A sum of squares for the Hubbard model on an open chain of six sites

The operator cᵢσ removes an electron of spin σ, with nᵢσ = c†ᵢσcᵢσ and nᵢ = nᵢ↑ + nᵢ↓. Summing over both spins, over all sites and over the bonds 1–2, 2–3, 3–4, 4–5, 5–6, H = −Σ t(c†ᵢσcⱼσ + h.c.) + Σ U nᵢ↑nᵢ↓. There are N particles. Enclose the lowest eigenvalue E₀ for
  t = 1; U = 2; N = 6

Bounds are rounded outwards (lower ones down, upper ones up). Percentages come from the rounded numbers as printed.

The aim is to write the energy as a constant plus squares A†A, whose means cannot be negative. H is unchanged by complex conjugation, ↑ ↔ ↓ and the site permutation (1 6)(2 5)(3 4). Average the ground state over the group that these generate, and write ≃ between operators that then have equal means. Then H ≃ −8c†₁↑c₂↑ − 8c†₂↑c₃↑ − 4c†₃↑c₄↑ + 4n₁↑n₁↓ + 4n₂↑n₂↓ + 4n₃↑n₃↓. Take
  A₁ = 5c₁↑ − 6c₂↑ + 6c₃↑ − 3n₂↓c₂↑
    A₁†A₁ = 25n₁↑ + 36n₂↑ + 36n₃↑ + 45n₂↑n₂↓ − (30c†₁↑c₂↑ − 30c†₁↑c₃↑ + 36c†₂↑c₃↑ + 15n₂↓c†₁↑c₂↑ + 18n₂↓c†₂↑c₃↑ + h.c.) ≃ 25n₁↑ + 36n₂↑ + 36n₃↑ − 60c†₁↑c₂↑ + 60c†₁↑c₃↑ − 72c†₂↑c₃↑ + 45n₂↑n₂↓ − 30n₂↑c†₁↓c₂↓ − 36n₂↑c†₂↓c₃↓
  A₂ = 5c†₁↑ + 9c†₂↑ + 6c†₃↑ − 3n₂↓c†₂↑
    A₂†A₂ = 142 − 25n₁↑ − 81n₂↑ − 45n₂↓ − 36n₃↑ + 45n₂↑n₂↓ − (45c†₁↑c₂↑ + 30c†₁↑c₃↑ + 54c†₂↑c₃↑ − 15n₂↓c†₁↑c₂↑ − 18n₂↓c†₂↑c₃↑ + h.c.) ≃ 142 − 25n₁↑ − 126n₂↑ − 36n₃↑ − 90c†₁↑c₂↑ − 60c†₁↑c₃↑ − 108c†₂↑c₃↑ + 45n₂↑n₂↓ + 30n₂↑c†₁↓c₂↓ + 36n₂↑c†₂↓c₃↓
  A₃ = 2c†₃↑ + 3c†₄↑ − 2n₄↓c†₄↑
    A₃†A₃ = 13 − 4n₃↑ − 9n₄↑ − 8n₄↓ + 8n₄↑n₄↓ − (6c†₃↑c₄↑ − 4n₄↓c†₃↑c₄↑ + h.c.) ≃ 13 − 21n₃↑ − 12c†₃↑c₄↑ + 8n₃↑n₃↓ + 8n₃↑c†₃↓c₄↓
  A₄ = 3n₅↑ − 3n₆↓ + 4c†₆↑c₅↑ − 11n₆↑n₆↓
    A₄†A₄ = 25n₅↑ + 9n₆↓ − 16n₅↑n₆↑ − 18n₅↑n₆↓ + 187n₆↑n₆↓ − 66n₅↑n₆↑n₆↓ − (56n₆↓c†₅↑c₆↑ + h.c.) ≃ 9n₁↑ + 25n₂↑ + 187n₁↑n₁↓ − 16n₁↑n₂↑ − 18n₁↑n₂↓ − 112n₁↑c†₁↓c₂↓ − 66n₁↑n₁↓n₂↑
  A₅ = n₄↓ − 2c†₄↓c₃↓ + 2n₄↑n₄↓
    A₅†A₅ = 4n₃↓ + n₄↓ − 4n₃↓n₄↓ + 8n₄↑n₄↓ − (2c†₃↓c₄↓ + 4n₄↑c†₃↓c₄↓ + h.c.) ≃ 5n₃↑ − 4c†₃↑c₄↑ + 8n₃↑n₃↓ − 4n₃↑n₄↑ − 8n₃↑c†₃↓c₄↓
  A₆ = c†₅↓c†₆↑ − 3c†₆↑c†₆↓ (a Q condition, as squares of pairs c†c† are called)
    A₆†A₆ = 10 − n₅↓ − 10n₆↑ − 9n₆↓ + n₅↓n₆↑ + 9n₆↑n₆↓ − (3c†₅↓c₆↓ − 3n₆↑c†₅↓c₆↓ + h.c.) ≃ 10 − 19n₁↑ − n₂↑ − 6c†₁↑c₂↑ + 9n₁↑n₁↓ + n₁↑n₂↓ + 6n₁↑c†₁↓c₂↓
  (Σn − 6) ≃ −6 + 4n₁↑ + 4n₂↑ + 4n₃↑, whose mean is 0
Let W = 4A₁†A₁ + 4A₂†A₂ + 22A₃†A₃ + A₄†A₄ + 22A₅†A₅ + 19A₆†A₆ + 88(Σn − 6), and compare it with the energy term by term:
operator | coefficient in W | in 90H
c†₁↑c₂↑ | 4·(−60) + 4·(−90) + 19·(−6) = −714 | −720
c†₂↑c₃↑ | 4·(−72) + 4·(−108) = −720 | −720
c†₃↑c₄↑ | 22·(−12) + 22·(−4) = −352 | −360
n₁↑n₁↓ | 187 + 19·9 = 358 | 360
n₂↑n₂↓ | 4·45 + 4·45 = 360 | 360
n₃↑n₃↓ | 22·8 + 22·8 = 352 | 360
n₁↑ | 4·25 + 4·(−25) + 9 + 19·(−19) + 88·4 = 0 | 0
c†₁↑c₃↑ | 4·60 + 4·(−60) = 0 | 0
n₂↑c†₁↓c₂↓ | 4·(−30) + 4·30 = 0 | 0
n₂↑ | 4·36 + 4·(−126) + 25 + 19·(−1) + 88·4 = −2 | 0
n₃↑ | 4·36 + 4·(−36) + 22·(−21) + 22·5 + 88·4 = 0 | 0
n₂↑c†₂↓c₃↓ | 4·(−36) + 4·36 = 0 | 0
n₃↑c†₃↓c₄↓ | 22·8 + 22·(−8) = 0 | 0
n₁↑n₂↓ | −18 + 19 = 1 | 0
n₁↑n₁↓n₂↑ | −66 | 0
n₁↑c†₁↓c₂↓ | −112 + 19·6 = 2 | 0
n₁↑n₂↑ | −16 | 0
n₃↑n₄↑ | 22·(−4) = −88 | 0
1 | 4·142 + 22·13 + 19·10 + 88·(−6) = 516 | 0
So 90H ≃ W − 516 + 2n₂↑ − 6c†₁↑c₂↑ − 8c†₃↑c₄↑ + 2n₁↑n₁↓ + 16n₁↑n₂↑ − n₁↑n₂↓ + 8n₃↑n₃↓ + 88n₃↑n₄↑ − 2n₁↑c†₁↓c₂↓ + 66n₁↑n₁↓n₂↑. As ⟨W⟩ ≥ 0 and products of n's have means in [0, 1] and the other terms in [−½, ½], E₀ ≥ (−516 − 3 − 4 − 1 − 1)/90 = −35/6 ≥ −5.8334.

For an upper bound, fill the orthogonal orbitals (0, 0, 0, 1, 2, 2), (−1, 0, 2, 2, 0, −1) and (2, 2, 1, 0, 0, 0) with both spins. Then γᵢⱼ = ⟨c†ᵢcⱼ⟩ for one spin is the sum of vᵢvⱼ/|v|² over the orbitals v, so γ₁₁ = γ₆₆ = 49/90, γ₂₂ = γ₅₅ = γ₁₂ = γ₅₆ = 4/9, γ₃₃ = γ₄₄ = 23/45, γ₂₃ = γ₄₅ = 2/9, γ₃₄ = 2/5. By Wick's theorem, ⟨nᵢnⱼ⟩ = γᵢᵢγⱼⱼ − γᵢⱼ², without the last term for opposite spins, so ⟨n₁↑n₁↓⟩ = ⟨n₆↑n₆↓⟩ = 2401/8100, ⟨n₂↑n₂↓⟩ = ⟨n₅↑n₅↓⟩ = 16/81, ⟨n₃↑n₃↓⟩ = ⟨n₄↑n₄↓⟩ = 529/2025. This gives −8·(4/9) − 8·(2/9) − 4·(2/5) = −104/15 from the hopping and 4·(2401/8100) + 4·(16/81) + 4·(529/2025) = 2039/675 from the interaction. So ⟨H⟩ = −2641/675 ≤ −3.9125.

Hence −5.8334 ≤ E₀ ≤ −3.9125, a gap of 28% of the energy that the trial state gains by hopping (6.933). Numerically (uncertified) E₀ ≈ −4.5463, so the lower bound has 67% of the slack.